Raising a lower bound with T1 and T2 operators, a few at a time: one N=O bond and two lone pairs of nitrosomethane with its C–N–O angle at 135°

Nitrosomethane (CH₃NO, SMILES CN=O), with its C–N–O angle set to 135°. Its heavy atoms lie in the xy plane. Bond lengths in Å: N–O 1.21. We keep 8 electrons in 6 localized RHF/cc-pVDZ orbitals, and freeze the other 16. Filled in the mean field: 1 = σ(N–O), 2 = sp(O), 3 = πz(N–O), 4 = p(O). Empty: 5 = πz*(N–O), 6 = σ*(N–O).

Let a_p and b_p remove an up and a down electron from orbital p, and E_pq = a_p†a_q + b_p†b_q. Then H = Σ h_pq E_pq + ½ Σ (pq|rs) (E_pq E_rs − δ_qr E_ps) is defined by these rounded integrals, with h_pq = h_qp and (pq|rs) = (qp|rs) = (rs|pq). Any others are set to zero. That can drop small repulsion integrals, apart from their mean field, which we add to h. With that and the rounding, this H is only a model of the active space. Energies are in millihartree.
h11 = −5748, h22 = −5396, h33 = −4574, h44 = −5081, h55 = −3943, h66 = −4189, h12 = −372, h14 = 46, h16 = 712, h26 = 112, h35 = 777, h46 = −26
(11|11) = 922, (11|22) = 562, (11|33) = 641, (11|44) = 654, (11|55) = 617, (11|66) = 813, (22|22) = 880, (22|33) = 574, (22|44) = 746, (22|55) = 510, (22|66) = 582, (33|33) = 583, (33|44) = 580, (33|55) = 561, (33|66) = 612, (44|44) = 791, (44|55) = 515, (44|66) = 630, (55|55) = 611, (55|66) = 623, (66|66) = 786
(12|12) = 18, (13|13) = 69, (14|14) = 53, (15|15) = 27, (16|16) = 201, (23|23) = 68, (24|24) = 125, (25|25) = 59, (26|26) = 49, (34|34) = 25, (35|35) = 179, (36|36) = 33, (45|45) = 16, (46|46) = 34, (56|56) = 42
(11|12) = 25, (11|14) = −7, (11|16) = −34, (11|26) = −82, (11|35) = −26, (11|46) = 2, (22|12) = −2, (22|14) = −4, (22|16) = −158, (22|24) = 2, (22|26) = 64, (22|35) = −205, (22|46) = 5, (33|12) = 21, (33|14) = −5, (33|16) = −50, (33|26) = −35, (33|35) = −62, (33|46) = 3, (44|12) = 36, (44|14) = −7, (44|16) = −162, (44|24) = −2, (44|26) = −12, (44|35) = −166, (44|46) = 7, (55|12) = 5, (55|14) = −5, (55|16) = 23, (55|24) = −2, (55|26) = −41, (55|35) = 27, (66|12) = 12, (66|14) = −8, (66|16) = −21, (66|26) = −60, (66|35) = −17, (66|46) = 2
(12|16) = −33, (12|26) = −19, (12|35) = −23, (13|15) = 2, (13|23) = 33, (13|25) = −34, (13|36) = −6, (13|56) = 47, (14|24) = 47, (14|46) = −36, (15|23) = −16, (15|25) = 8, (15|36) = 29, (15|56) = 8, (16|26) = −18, (16|35) = 146, (16|46) = −4, (23|25) = −62, (23|36) = −19, (23|56) = 16, (24|46) = −30, (25|36) = 10, (25|56) = −21, (26|35) = −26, (34|45) = −19, (35|46) = −4

E₀ is the lowest energy of this finite-basis H for 8 electrons with total spin 0. ⟨H⟩ is linear in the moments γ_pq = ⟨E_pq⟩ and Γ(pq|rs) = ⟨E_pq E_rs⟩ − δ_qr γ_ps, the spin-free one- and two-electron reduced density matrices (RDMs). As H is real, we can take the state to be real, with γ_pq = γ_qp and Γ(pq|rs) = Γ(rs|pq) = Γ(qp|sr). Minimizing ⟨H⟩ over all values of the moments that meet a chosen set of necessary conditions is a semidefinite program, and gives a lower bound (the variational 2-RDM method, or bootstrap).

Our operators are the excitations E_pq, the triplet excitations M_pq = √6 b_p†a_q, the singlet pairs S_pq = b_q a_p + b_p a_q, the triplet pairs T_pq = √6 a_q a_p, the hole pairs S† and T†, and c_p = √2 a_p and c†. The square roots only clear fractions. Averaging a state over all directions of its spin leaves γ and Γ unchanged, so we always do so, for trial states too. Then γ and Γ determine the averages of our operators' products, through ⟨a_p†a_q⟩ = γ_pq/2, ⟨a_p†b_r†b_s a_q⟩ = [2Γ(pq|rs) + Γ(ps|rq)]/6 and ⟨a_p†a_r†a_s a_q⟩ = [Γ(pq|rs) − Γ(ps|rq)]/6, and the same with a and b exchanged.

The N-representability conditions that we impose are:
- Sum rules, two for the number of electrons and one for the total spin: Σ γ_pp = 8, Σ_r Γ(pq|rr) = 7γ_pq and Σ_r Γ(pr|rq) = −2γ_pq.
- The square O†O has ⟨O†O⟩ ≥ 0 for every real combination O of the operators in a chosen basis, so that their moment matrix ⟨A†B⟩ is positive semidefinite. It has a block for each type of operator, and the constant 1 counts as type E. Complete blocks give the P (S, T), Q (S†, T†) and G (E, M) conditions.

For a cubic operator O, the three-body terms cancel in the anticommutator {O†, O} = O†O + OO†, which we take as its square. So ⟨{O†, O}⟩ ≥ 0 is one more condition on the same moments (Erdahl). Cubic operators in the basis get blocks of their own, with entries ⟨{A†, B}⟩. The blocks Ec and Ma hold the products E_pq c_r (spin 1/2) and M_pq a_r (spin 3/2), and if complete they give the T2 condition. Sc and Ta hold S_pq c_r (spin 1/2) and T_pq a_r (spin 3/2), and give T1. Not all are independent, as S_pq c_r + S_qr c_p + S_rp c_q = 0.

This H is small enough to diagonalize, so we do that first. To make a trial state, we take the main kets of the exact lowest state, and optimize and round their amplitudes. This trial state, which we don't normalize, gives an upper bound. In its kets, pq creates the singlet pair a_p†b_q† + a_q†b_p†, and pp creates a_p†b_p†.
ψ = 1000|11 22 33 44⟩ − 189|11 22 44 55⟩ − 63|22 33 44 66⟩ + 39|11 22 35 44⟩ − 38|16 22 35 44⟩ − 28|11 33 44 55⟩ + 24|13 22 44 56⟩ + 21|11 26 35 44⟩ + 21|22 44 55 66⟩ − 17|11 33 44 66⟩ − 16|11 22 33 66⟩ − 16|11 22 44 66⟩ − 13|12 33 44 66⟩ − 11|11 22 33 55⟩ − 11|22 33 44 55⟩ + 9|16 22 44 55⟩ + 6|12 44 55 66⟩ − 5|11 26 44 55⟩ − 5|12 33 44 55⟩ − 5|16 22 33 44⟩ + 4|11 44 55 66⟩ + 4|16 33 44 55⟩ + 3|11 22 55 66⟩ + 2|11 22 35 46⟩ + 2|11 23 44 56⟩ + 2|11 35 44 66⟩ + 2|16 22 33 55⟩
Its energy is U ≈ −24191.820, and its correlation energy, counted from its first ket, is 82. The orbitals hold 1.98, 2.00, 1.92, 2.00, 0.09 and 0.02 electrons, each rounded separately. By the gap we mean U minus the lower bound, and by a gain or loss a rise or fall of the lower bound. We also use E₀ to judge our progress and decide when to stop.

We start with every linear and quadratic operator in the basis. The bound is then −24194.82.

At each step we look for single operators or small groups that would rule out the current minimizer, and shortlist them, mainly by cheap estimates that use ψ. We try each candidate by solving again, and keep the one that raises the bound most per operator. Those that we show or work through are picked afterwards: the winner, and a sample that favours large gains and violations. Choices are made before rounding, and ties or very near ties are broken arbitrarily. Gains, losses and computed bounds follow from the rounded gaps, so a very small gain or loss shows as zero. Moments, matrix entries, weights and other diagnostics are each rounded from unrounded values, so they can disagree in the last digits, or show as zero when small. Numbers are computed in floating point unless they are called proved. Proved bounds are rounded outwards, and the windows between them come from the printed numbers, as do percentages. By the minimizer we mean the optimal moments, taken near their analytic centre if they aren't unique.

The dual solution is a certificate: it writes ⟨H⟩ as the bound plus nonnegative terms, such as weighted squares. A term's slack is its value in ψ, so the slacks add up to the gap and show where the bound, or ψ, falls short. In a tight certificate, an operator's square can therefore have a large weight only if the operator nearly annihilates ψ. A certificate's split into squares isn't unique, so squares that we quote in different places can come from different splits.

Step 1. The gap is 3.00. We try 25 candidates, and show 7.
Terms with most slack, taking at most one from each block: the square of E16 + 0.92 E35 + 0.38 E55 − 1.36 + … with weight 250 has 0.9; the square of T16† + 0.62 T35† − 0.07 T12† + 0.05 T26† + … with weight 153 has 0.21; the square of M22 − 0.98 M11 − 0.87 M33 − 0.56 M66 + … with weight 23 has 0.19.
Gains from some candidates: M11a3, M13a6, M31a6, M32a6 and M65a6 → 0.16; M11a6, M53a6 and M55a6 → 0.01; M13a5, M32a3, M51a5, M53a6 and M55a6 → 0.11; M13a5 and M55a6 → 0.00; M32a3, M51a5, M53a6 and M55a6 → 0.06; M44a5 → 0.01; S11c6, S12c6, S35c1, S35c6 and S55c1 → 0.06.
A larger group can help where its members can't. So when progress is slow, we may also add many of a block's operators at once, and repeatedly drop those that the certificate needs least. Of the groups along the way that are small enough for one step (never over 14) and keep over 15% of the gain that the pruning starts with, we take the one that gains most per operator. Blocks that are hardly violated or lack fewer than four operators are left out. A dash means that the operators added gain too little to be worth pruning, or that pruning left no such group. In blocks Ec, Ma and Sc the pruning starts from only 64 of the missing operators.
block | lowest eigenvalue if complete | missing operators | gain from all | group left by pruning | its gain | per operator
Ec | −0.014 | 216 | 2.85 | – | – | –
Ma | −0.014 | 90 | 1.92 | M11a2, M21a6, M31a5, M32a3, M33a6, M35a6, M51a3, M51a5, M52a3, M53a6, M61a6, M63a5 | 0.68 | 0.057
Sc | −0.017 | 90 | 1.39 | S11c2, S11c3, S11c5, S15c6, S22c1, S22c3, S44c1, S44c3, S55c3, S56c1, S56c2, S66c1, S66c3, S66c5 | 0.39 | 0.028
We keep M11a2, M21a6, M31a5, M32a3, M33a6, M35a6, M51a3, M51a5, M52a3, M53a6, M61a6 and M63a5.

If a square averages to −v at the minimizer, forcing it up to zero should raise the bound by about kv²/2, where k is its stiffness. A new operator often gains more than that, since it allows other squares too. One extra solve gives the stiffness of every square: 1/k = gᵀ(∇²Φ)⁻¹g, where g is the gradient of that average with respect to the independent moments, and Φ = −μ Σ log det is the interior-point solver's barrier, summed over the blocks and scalar inequalities, at the central path's point with μ = gap/200.

Step 2. The gap is 2.316. We try 31 candidates, and show 11.
(a) The minimizer has Γ(15|51) = −0.090 (−0.085 in ψ; coefficient 27 in ⟨H⟩, counting every term with this moment) and γ55 = 0.090 (0.086 in ψ). For A = S15c6, B = S56c2 and C = S11c5,
⟨{A†, A}⟩ = 4 − 2γ11 − 2γ55 − 2γ66 + 2Γ(11|55) + Γ(11|66) + 2Γ(15|51) + Γ(55|66) = 0.0010
⟨{A†, B}⟩ = γ12 − Γ(12|55) − Γ(15|52) + Γ(16|62) = −0.0081, ⟨{B†, B}⟩ = 4 − 2γ22 − 2γ55 − 2γ66 + Γ(22|55) + Γ(22|66) + 2Γ(55|66) + 2Γ(56|65) = 0.035
⟨{A†, C}⟩ = 2γ16 − 2Γ(11|16) + 2Γ(15|56) = 0.013, ⟨{B†, C}⟩ = −2Γ(12|16) = 0.00, ⟨{C†, C}⟩ = 8 − 8γ11 − 4γ55 + 4Γ(11|11) + 4Γ(11|55) = 0.34
So O = A + 0.2B − 0.04C has ⟨{O†, O}⟩ = −0.0013, against 0.00087 in ψ.
Adding S11c5, S15c6 and S56c2 would give the enlarged matrix the lowest eigenvalue −0.0013, whose eigenvector's square has stiffness 15000, which suggests a gain of 0.013. They gain 0.023, though none of them helps alone.
(b) The minimizer has Γ(33|66) = 0.035 (0.031 in ψ). For A = M31a6,
⟨{A†, A}⟩ = 3γ33 − 2Γ(11|33) + Γ(11|66) − Γ(13|31) − Γ(16|61) − 2Γ(33|66) − Γ(36|63) = −0.00041
So O = A has ⟨{O†, O}⟩ = −0.00041, against 0.0049 in ψ.
Adding M31a6 would give eigenvalue −0.00041 and stiffness 22000, so we expect 0.002. It gains 0.003.
(c) For A = M11a6, B = M33a6 and C = M35a6,
⟨{A†, A}⟩ = 3γ11 − 3Γ(11|11) − Γ(11|66) − 2Γ(16|61) = 0.0084
⟨{A†, B}⟩ = −Γ(11|33) − 2Γ(13|31) = −0.0224, ⟨{B†, B}⟩ = 3γ33 − 3Γ(33|33) − Γ(33|66) − 2Γ(36|63) = 0.060
⟨{A†, C}⟩ = −Γ(11|35) − 2Γ(13|51) = 0.002, ⟨{B†, C}⟩ = −3Γ(33|35) + Γ(35|66) − Γ(36|65) = −0.23, ⟨{C†, C}⟩ = 3γ33 − 2Γ(33|55) − 2Γ(33|66) − Γ(35|53) − Γ(36|63) + Γ(55|66) − Γ(56|65) = 5.66
So O = A + 0.4B + 0.02C has ⟨{O†, O}⟩ = −0.0013, against 0.0021 in ψ.
Adding M11a6 would give eigenvalue −0.0022 and stiffness 42000, so we expect 0.10. It gains 0.166.
Gains from other candidates: M21a2 → 0.052; M21a4 → 0.020; M22a6 → 0.006; M31a3 → 0.032; M41a6 → 0.007; M55a6 → 0.141; M61a4 → 0.013; S15c6 and S56c2 → 0.011.
We keep M11a6, which takes two electrons from σ(N–O) and σ*(N–O) and puts one into σ(N–O).

Step 3. The gap is 2.150. We try 31 candidates, and show 8.
Slack in each block or other part of the certificate, leaving out any that rounds to zero: E 0.99, M 0.21, S 0.09, S† 0.33, T† 0.20, Ma 0.33.
Terms with most slack: the square of E16 + 0.39 E35 + 0.23 E55 − 0.67 + … with weight 580 has 0.6; the square of M61a6 − 0.49 M33a6 − 0.48 M11a2 − 0.47 M11a6 + … with weight 116 has 0.17.
(a) The minimizer has Γ(11|55) = 0.166 (0.159 in ψ). For A = M13a5, B = M33a6 and C = M35a6,
⟨{A†, A}⟩ = 3γ11 − 2Γ(11|33) − 2Γ(11|55) − Γ(13|31) − Γ(15|51) + Γ(33|55) − Γ(35|53) = 0.00088
⟨{A†, B}⟩ = −2Γ(13|65) − Γ(15|63) = 0.0086, ⟨{B†, B}⟩ = 3γ33 − 3Γ(33|33) − Γ(33|66) − 2Γ(36|63) = 0.061
⟨{A†, C}⟩ = 3Γ(13|63) = −0.001, ⟨{B†, C}⟩ = −3Γ(33|35) + Γ(35|66) − Γ(36|65) = −0.23, ⟨{C†, C}⟩ = 3γ33 − 2Γ(33|55) − 2Γ(33|66) − Γ(35|53) − Γ(36|63) + Γ(55|66) − Γ(56|65) = 5.66
So O = A − 0.2B − 0.01C has ⟨{O†, O}⟩ = −0.00045, against 0.00036 in ψ.
Adding M13a5 would give eigenvalue −0.0015 and stiffness 17000, so we expect 0.019. It gains 0.036.
(b) For A = M11a6, B = M33a6, C = M35a6 and D = M61a2,
⟨{A†, A}⟩ = 3γ11 − 3Γ(11|11) − Γ(11|66) − 2Γ(16|61) = 0.00882
⟨{A†, B}⟩ = −Γ(11|33) − 2Γ(13|31) = −0.02033, ⟨{B†, B}⟩ = 3γ33 − 3Γ(33|33) − Γ(33|66) − 2Γ(36|63) = 0.0606
⟨{A†, C}⟩ = −Γ(11|35) − 2Γ(13|51) = 0.0016, ⟨{B†, C}⟩ = −3Γ(33|35) + Γ(35|66) − Γ(36|65) = −0.230, ⟨{C†, C}⟩ = 3γ33 − 2Γ(33|55) − 2Γ(33|66) − Γ(35|53) − Γ(36|63) + Γ(55|66) − Γ(56|65) = 5.66
⟨{A†, D}⟩ = −3Γ(16|26) = −0.0822, ⟨{B†, D}⟩ = 0, ⟨{C†, D}⟩ = 0, ⟨{D†, D}⟩ = 3γ66 + Γ(11|22) − 2Γ(11|66) − Γ(12|21) − Γ(16|61) − 2Γ(22|66) − Γ(26|62) = 5.89
So O = A + 0.4B + 0.016C + 0.014D has ⟨{O†, O}⟩ = −0.00034, against 0.00088 in ψ.
Adding M61a2 would give eigenvalue −0.0012 and stiffness 99000, so we expect 0.071. It gains 0.138.
Gains from other candidates: M11a5, M31a6 and M32a6 → 0.089; M14a6 → 0.007; M22a6 → 0.023; M31a6, M32a6 and M65a6 → 0.112; M32a5 → 0.034; M33a4 → 0.003.
We keep M61a2, which takes two electrons from σ(N–O) and sp(O) and puts one into σ*(N–O).

Step 4. The gap is 2.012. We try 42 candidates, and show 5.
Gains from some candidates: M11a5, M21a5 and M31a6 → 0.015; M12a6 and M23a5 → 0.092; M22a6 → 0.026; M62a6 → 0.051; S11c6, S16c2 and S22c6 → 0.008.
We again add many operators at once and prune them. In blocks Ec, Ma and Sc the pruning starts from only 64 of the missing operators.
block | lowest eigenvalue if complete | missing operators | gain from all | group left by pruning | its gain | per operator
Ec | −0.0062 | 216 | 1.859 | – | – | –
Ma | −0.0048 | 76 | 0.933 | M12a6, M13a5, M23a5 | 0.186 | 0.062
Sc | −0.0072 | 90 | 0.600 | S11c2, S22c1, S35c6, S44c1, S66c1 | 0.152 | 0.030
We keep M12a6, M13a5 and M23a5.

Step 5. The gap is 1.826. We try 30 candidates, and show 7.
Gains from some candidates: M21a2 → 0.072; M22a6 → 0.068; M31a3 → 0.004; M41a4 → 0.020; M62a6 → 0.051; S11c6, S12c6 and S35c1 → 0.027; S11c6, S16c2 and S22c6 → 0.026.
We again add many operators at once and prune them. In blocks Ec, Ma and Sc the pruning starts from only 64 of the missing operators.
block | lowest eigenvalue if complete | missing operators | gain from all | group left by pruning | its gain | per operator
Ec | −0.0062 | 216 | 1.673 | – | – | –
Ma | −0.0044 | 73 | 0.747 | M11a5, M21a2, M31a6, M32a5, M34a5, M41a6, M51a2, M53a4, M61a4, M62a6 | 0.335 | 0.034
Sc | −0.0064 | 90 | 0.492 | S11c2, S22c1, S33c1, S44c1, S66c1 | 0.161 | 0.032
We keep M21a2, which takes two electrons from σ(N–O) and sp(O) and puts one into sp(O).

Step 6. The gap is 1.754. We try 30 candidates, and show 6.
The minimizer has γ66 = 0.0249 (0.0236 in ψ) and Γ(11|12) = 0.0052 (0.0045 in ψ; coefficient 50 in ⟨H⟩). For A = S11c6, B = S12c6 and C = S35c1,
⟨{A†, A}⟩ = 8 − 8γ11 − 4γ66 + 4Γ(11|11) + 4Γ(11|66) = 0.0091
⟨{A†, B}⟩ = −4γ12 + 4Γ(11|12) + 2Γ(12|66) = 0.0112, ⟨{B†, B}⟩ = 4 − 2γ11 − 2γ22 − 2γ66 + 2Γ(11|22) + Γ(11|66) + 2Γ(12|21) + Γ(22|66) = 0.0147
⟨{A†, C}⟩ = −2Γ(13|65) − 2Γ(15|63) = 0.0102, ⟨{B†, C}⟩ = −Γ(23|65) − Γ(25|63) = −0.0039, ⟨{C†, C}⟩ = 4 − 2γ11 − 2γ33 − 2γ55 + Γ(11|33) + Γ(11|55) + 2Γ(33|55) + 2Γ(35|53) = 0.061
So O = A − 0.7B − 0.2C has ⟨{O†, O}⟩ = −0.0021, against 0.0061 in ψ.
Adding S11c6, S12c6 and S35c1 would give eigenvalue −0.0014 and stiffness 34000, so we expect 0.033. They gain 0.030, though none of them helps alone.
Other candidates:
add | lowest eigenvector of the enlarged matrix | eigenvalue −v | eigenvector's square in ψ | k | kv²/2 | gain
M33a4 | 0.5 M13a5 − 0.4 M11a6 − 0.4 M53a6 + 0.06 M33a4 + … | −0.00017 | 0.00050 | 86000 | 0.001 | 0.003
M43a5 | 0.5 M51a5 + 0.4 M53a6 − 0.3 M11a2 + 0.1 M43a5 + … | −0.00010 | 0.00086 | 58000 | <0.001 | 0.000
M52a5 | 0.6 M61a6 − 0.4 M11a2 − 0.4 M21a2 + 0.2 M52a5 + … | −0.00056 | 0.00030 | 350000 | 0.055 | 0.096
M53a4 | 0.6 M11a6 − 0.5 M13a5 + 0.4 M33a6 + 0.004 M53a4 + … | −0.00010 | 0.00030 | 350000 | 0.002 | 0.008
M62a6 | 0.7 M61a6 − 0.5 M21a2 − 0.3 M11a2 − 0.3 M62a6 + … | −0.00079 | 0.00034 | 340000 | 0.11 | 0.117
We keep M62a6, which takes two electrons from sp(O) and σ*(N–O) and puts one into σ*(N–O).

Step 7. The gap is 1.637. We try 29 candidates, and show 7.
The minimizer has γ66 = 0.0249 (0.0236 in ψ) and Γ(11|12) = 0.0051 (0.0045 in ψ; coefficient 50 in ⟨H⟩). For A = S11c6, B = S12c6 and C = S35c1,
⟨{A†, A}⟩ = 8 − 8γ11 − 4γ66 + 4Γ(11|11) + 4Γ(11|66) = 0.0092
⟨{A†, B}⟩ = −4γ12 + 4Γ(11|12) + 2Γ(12|66) = 0.0110, ⟨{B†, B}⟩ = 4 − 2γ11 − 2γ22 − 2γ66 + 2Γ(11|22) + Γ(11|66) + 2Γ(12|21) + Γ(22|66) = 0.0149
⟨{A†, C}⟩ = −2Γ(13|65) − 2Γ(15|63) = 0.0100, ⟨{B†, C}⟩ = −Γ(23|65) − Γ(25|63) = −0.0038, ⟨{C†, C}⟩ = 4 − 2γ11 − 2γ33 − 2γ55 + Γ(11|33) + Γ(11|55) + 2Γ(33|55) + 2Γ(35|53) = 0.060
So O = A − 0.7B − 0.2C has ⟨{O†, O}⟩ = −0.0016, against 0.0061 in ψ.
Adding S11c6, S12c6 and S35c1 would give eigenvalue −0.0010 and stiffness 34000, so we expect 0.017. They gain 0.012, though none of them helps alone.
Other candidates:
add | eigenvector | −v | in ψ | k | kv²/2 | gain
M21a4 | 0.7 M61a6 − 0.4 M21a2 − 0.3 M11a2 + 0.07 M21a4 + … | −0.000068 | 0.00036 | 740000 | 0.002 | 0.007
M22a6 | 0.7 M22a6 − 0.5 M11a6 − 0.3 M33a6 + 0.2 M13a5 + … | −0.0010 | 0.00023 | 57000 | 0.029 | 0.055
M32a5 | 0.7 M21a6 − 0.4 M32a5 + 0.3 M23a5 − 0.3 M31a5 + … | −0.00063 | 0.00055 | 130000 | 0.026 | 0.063
M41a2 | 0.6 M11a6 − 0.5 M21a2 + 0.3 M33a6 − 0.1 M41a2 + … | −0.000060 | 0.00033 | 400000 | 0.001 | 0.005
M41a6 | 0.5 M51a5 − 0.5 M33a6 + 0.4 M53a6 + 0.2 M41a6 + … | −0.00019 | 0.00073 | 29000 | 0.001 | 0.003
M44a6 | 0.5 M33a6 + 0.5 M44a6 + 0.4 M31a5 − 0.3 M13a5 + … | −0.00024 | 0.00015 | 150000 | 0.004 | 0.009
We keep M32a5, which takes two electrons from sp(O) and πz*(N–O) and puts one into πz(N–O). To see why M32a5 and M52a3 go together, note that M32a5|11 22 44 55⟩ = −M52a3|11 22 33 44⟩. These kets have amplitudes −189 and 1000 in ψ, so they cancel in M32a5 − 0.19 M52a3. Its square averages to 0.0071 in ψ, against 0.21 for M32a5 alone. The new certificate has M32a5 in the square of M21a6 + 0.83 M23a5 − 0.36 M32a5 − 0.31 M12a6 + …, with weight 109.

Step 8. The gap is 1.574. We try 29 candidates, and show 8.
Terms with most slack: the square of E16 + 0.37 E35 + 0.2 E55 − 0.53 + … with weight 590 has 0.57; the square of M33a6 + M11a6 − 0.65 M21a2 − 0.62 M51a5 + … with weight 65 has 0.11.
add | eigenvector | −v | in ψ | k | kv²/2 | gain
M14a6 | 0.5 M13a5 − 0.4 M11a6 − 0.4 M23a5 + 0.06 M14a6 + … | −0.00011 | 0.00039 | 290000 | 0.002 | 0.009
M22a6 | 0.7 M22a6 − 0.5 M11a6 + 0.2 M21a6 − 0.2 M33a6 + … | −0.0010 | 0.00028 | 60000 | 0.030 | 0.059
M33a4 | 0.6 M13a5 − 0.4 M53a6 − 0.3 M23a5 + 0.05 M33a4 + … | −0.00012 | 0.00048 | 110000 | 0.001 | 0.004
M41a4 | 0.6 M61a6 − 0.4 M12a6 + 0.3 M23a5 + 0.2 M41a4 + … | −0.000077 | 0.00060 | 230000 | 0.001 | 0.006
M42a6 | 0.6 M21a6 + 0.4 M23a5 − 0.4 M11a6 + 0.1 M42a6 + … | −0.000092 | 0.00028 | 350000 | 0.001 | 0.005
M43a4, M44a5 | 0.8 M43a4 − 0.6 M44a5 | −0.00082 | 0.000045 | 17000 | 0.006 | 0.010
M44a6 | 0.4 M44a6 + 0.4 M33a6 + 0.4 M31a5 − 0.3 M13a5 + … | −0.00032 | 0.00037 | 91000 | 0.005 | 0.012
M55a6 | 0.7 M11a6 + 0.4 M55a6 − 0.4 M31a5 + 0.3 M61a6 + … | −0.00046 | 0.00021 | 110000 | 0.012 | 0.025
We keep M22a6, which takes two electrons from sp(O) and σ*(N–O) and puts one into sp(O). Note that M22a6|12 33 44 66⟩ = −M61a2|11 22 33 44⟩. These kets have amplitudes −13 and 1000 in ψ, so they cancel in M22a6 − 0.013 M61a2. Its square averages to 0.00026 in ψ, against 0.0013 for M22a6 alone. The new certificate has M22a6 in the square of M11a6 − 0.89 M13a5 − 0.8 M22a6 − 0.79 M21a2 + …, with weight 38.

Step 9. The gap is 1.515. We try 33 candidates, and show 7.
Slack by part: E 0.73, M 0.13, S 0.07, S† 0.23, T† 0.11, Ma 0.25.
Gains from some candidates: M33a4 → 0.003; M41a6 → 0.001; M42a4 → 0.025; M44a6 → 0.012; M51a6, M52a6 and M63a6 → 0.015; M54a5 → 0.003; S11c6, S12c6 and S35c1 → 0.005.
We again add many operators at once and prune them. In blocks Ec, Ma and Sc the pruning starts from only 64 of the missing operators.
block | lowest eigenvalue if complete | missing operators | gain from all | group left by pruning | its gain | per operator
Ec | −0.0059 | 216 | 1.362 | – | – | –
Ma | −0.0042 | 69 | 0.436 | M11a5, M31a6, M34a5, M51a2 | 0.069 | 0.017
Sc | −0.0057 | 90 | 0.359 | S11c2, S22c1, S33c1, S44c1, S66c1 | 0.103 | 0.021
We keep M42a4, which takes two electrons from sp(O) and p(O) and puts one into p(O).

With 22 operators added, the bound is −24193.310 and the gap is 1.490. We stop here, after trying two more steps and undoing them, because they gain little per operator. The first one's best candidate, M64a6, would gain only 0.017. Adding many operators at once and pruning them gives no better small group.

To judge what completing one block would gain, we can add up kv²/2 over the negative eigenvectors that it would have at the last minimizer:
block | lowest eigenvalue | Σ kv²/2 | gain
Ec | −0.0060 | 2.6 | 1.337
Ma | −0.0041 | 0.63 | 0.411
Sc | −0.0057 | 0.45 | 0.338
Ta | 0.0001 | 0 | 0.000
Completing every cubic block would leave a gap of 0.123.

To see which of the first 8 choices still matter, we take each out of the final basis in turn:
operators | gain when added | loss if removed now
M11a2, M21a6, M31a5, M32a3, M33a6, M35a6, M51a3, M51a5, M52a3, M53a6, M61a6, M63a5 | 0.68 | 1.469
M11a6 | 0.166 | 0.342
M61a2 | 0.138 | 0.178
M12a6, M13a5, M23a5 | 0.186 | 0.328
M21a2 | 0.072 | 0.174
M62a6 | 0.117 | 0.078
M32a5 | 0.063 | 0.087
M22a6 | 0.059 | 0.062

Call an orbital full if it holds over 1.5 electrons in ψ, empty if under 0.5, and otherwise half-full. This is what the bound loses when a whole class of operators is taken out of the basis, leaving aside the constant and any linear operators:
block | takes electrons from | puts them into | operators | loss
Ma | full, full | full | 4 | 0.346
Ma | empty, full | full | 9 | 1.077
Ma | empty, empty | full | 1 | 0.231
Ma | full, full | empty | 3 | 0.377
Ma | empty, full | empty | 5 | 0.543

The sum-of-squares certificate for the conditions that we chose, rounded to rational numbers and verified in exact arithmetic, proves E₀ ≥ −24193.311. These are some of its main squares:
weight | operator | slack
592 | E16 + 0.37 E35 + 0.2 E55 − 0.49 + … | 0.56
125 | M21a6 + 0.73 M23a5 − 0.39 M32a5 − 0.22 M42a4 + … | 0.04
103 | M11a6 + 0.7 M33a6 − 0.48 M13a5 − 0.44 M61a6 + … | 0.06
72 | M61a6 − 0.83 M21a2 − 0.6 M11a2 − 0.45 M22a6 + … | 0.06
31 | M51a5 − 0.98 M31a5 + 0.83 M53a6 − 0.77 M33a6 + … | 0.09
5.4 | M23a5 − 0.94 M12a6 − 0.77 M13a5 + 0.41 M33a6 + … | 0.01
Since M13a5 puts an electron into the nearly full σ(N–O), and its adjoint puts an electron into the nearly full πz(N–O), both nearly annihilate ψ, and its square averages to only 0.0024 there.
Since M23a5 puts an electron into the nearly full sp(O), and its adjoint puts an electron into the nearly full πz(N–O), both nearly annihilate ψ, and its square averages to only 0.0095 there.

With the trial state, we have proved −24193.311 ≤ E₀ ≤ −24191.819, a window of 1.492, or 1.8% of ψ's correlation energy. Our earlier diagonalization gave E₀ ≈ −24191.874, so the lower bound is off by 1.437 and the upper by 0.055.